Slowest relaxation of a stirred mixture of 3 species

N particles react by
2A ⇌ A + B, k = 3 forward, 6 back
A + B ⇌ 2B, k = 2 forward, 4 back
A + C ⇌ B + C, k = 3 forward, 6 back
at rates k·nn′/N, or k·n(n − 1)/N for like reactants. Bound the master equation's least nonzero decay rate Δ, over all compositions, as N → ∞.

All bounds are rounded outwards (lower ones down, upper ones up). The percentage width comes from the printed bounds.

Write dp/dt = −Hp/N. Detailed balance holds at A:B:C = 2:1:1, so H is similar to a sum of positive terms hᵢⱼ, one for each pair of particles. It conserves n(C). Two particles: H = [[6,−6,0], [−6,8,−8], [0,−2,8]] on AA,AB,BB; H = [[3,−6], [−3,6]] on AC,BC; and H = 0 on any other pair. So a pair term has norm at most 14.606.

Upper bounds. The fractions obey a′ = −3a² + 4ab − 3ac + 4b² + 6bc, b′ = 3a² − 4ab + 3ac − 4b² − 6bc, c′ = 0. Near an equilibrium, linear observables are eigenfunctions up to an error of order 1/√N, so each nonzero eigenvalue x of the linearized dynamics is at least Δ. Among the species present, its matrix is minus the Jacobian. For absent species it is instead minus the rate matrix of one such particle in that background, which counts as lost when a reaction leaves two of them. A search for equilibria with low x gave these examples. By composition A:B:C,
0:0:1 has [[3,−6,0], [−3,6,0], [0,0,0]], x²(x − 9) = 0, so Δ ≤ 9.
2:1:0 has [[8,−16,0], [−8,16,0], [0,0,0]]/3, x²(x − 8) = 0, so Δ ≤ 8.
12:6:1 has [[51,−102,0], [−51,102,0], [0,0,0]]/19, x²(19x − 153) = 0, so Δ ≤ 153/19.
2:1:1 has [[11,−22,0], [−11,22,0], [0,0,0]]/4, x²(4x − 33) = 0, so Δ ≤ 33/4.
2:1:2 has [[14,−28,0], [−14,28,0], [0,0,0]]/5, x²(5x − 42) = 0, so Δ ≤ 42/5.

Lower bounds. H² sums products of pair terms that coincide (≥ 0), share one particle (T) or are disjoint (R ≥ 0). If T + tR ≥ κH for n particles and some fixed t, averaging over the n-subsets of N particles gives T + tR(n − 3)/(N − 3) ≥ κH(N − 2)/(n − 2). For large N the left side is at most H², so Δ ≥ κ/(n − 2). For n = 3, κ is the least generalized eigenvalue away from the zero mode. On the classes of connected states on which H acts:
AAA,AAB,ABB,BBB: H = [[18,−12,0,0], [−18,22,−20,0], [0,−10,24,−24], [0,0,−4,24]], T = [[324,−312,192,0], [−468,596,−624,336], [144,−312,560,−768], [0,28,−128,432]], (κ − 18)(5κ² − 184κ + 1112) = 0, κ = (92 − 22√6)/5
AAC,ABC,BBC: H = [[12,−12,0], [−12,17,−20], [0,−5,20]], T = [[162,−210,192], [−210,336,−504], [48,−126,312]], 10κ² − 291κ + 1722 = 0, κ = 8.265
ACC,BCC: H = [[6,−12], [−6,12]], T = [[54,−108], [−54,108]], κ = 9
So Δ ≥ 7.62.
For n = 4, t = 1, κ is the least generalized eigenvalue away from the zero mode. On the classes of connected states on which H acts:
AAAA,AAAB,AABB,ABBB,BBBB: H = [[36,−18,0,0,0], [−36,42,−32,0,0], [0,−24,46,−42,0], [0,0,−14,48,−48], [0,0,0,−6,48]], T + R = [[1512,−1152,528,0,0], [−2304,2616,−2352,1200,0], [792,−1764,2856,−3312,1728], [0,300,−1104,2592,−3840], [0,0,72,−480,2112]], κ = 15.45
AAAC,AABC,ABBC,BBBC: H = [[27,−18,0,0], [−27,34,−32,0], [0,−16,39,−42], [0,0,−7,42]], T + R = [[918,−876,528,0], [−1314,1742,−1932,1200], [396,−966,1880,−2856], [0,100,−476,1656]], 56κ³ − 6219κ² + 206234κ − 1950248 = 0, κ = 16.27
AACC,ABCC,BBCC: H = [[18,−18,0], [−18,26,−32], [0,−8,32]], T + R = [[468,−600,528], [−600,978,−1512], [132,−378,984]], 4κ² − 227κ + 2714 = 0, κ = (227 − √8105)/8
ACCC,BCCC: H = [[9,−18], [−9,18]], T + R = [[162,−324], [−162,324]], κ = 18
So Δ ≥ 7.72.

Lower bounds on Δ as n grows. Knabe's version uses only the n-particle gap ε and the pair term's norm, and the other columns are κ/(n − 2):
n | largest matrix | gap ε of H ≥ | Knabe (ε − 14.606)/(n − 2) | t = 0 | t = 1 | t = 100 | seconds
3 | 4 | 15.41 | 0.804 | 7.62 | 7.62 | 7.62 | 0.02
4 | 5 | 23.43 | 4.412 | 7.62 | 7.72 | 7.9900 | 0.03
5 | 6 | 31.45 | 5.61 | 7.62 | 7.78 | 7.9950 | 0.04
7 | 8 | 47.46 | 6.5708 | 7.62 | 7.84 | 7.9974 | 0.07
10 | 11 | 71.47 | 7.108 | 7.62 | 7.89 | 7.9985 | 0.08
15 | 16 | 111.4 | 7.44 | 7.62 | 7.931 | 7.99916 | 0.1
25 | 26 | 191.4 | 7.68 | 7.62 | 7.959 | 7.99954 | 0.2

So 7.99954 ≤ Δ ≤ 8, a width of 0.0058% of the upper bound. A worst state (uncertified) at n = 25, t = 100 has mean composition 65:35:≈0%, against 67:33:0% for the best equilibrium above.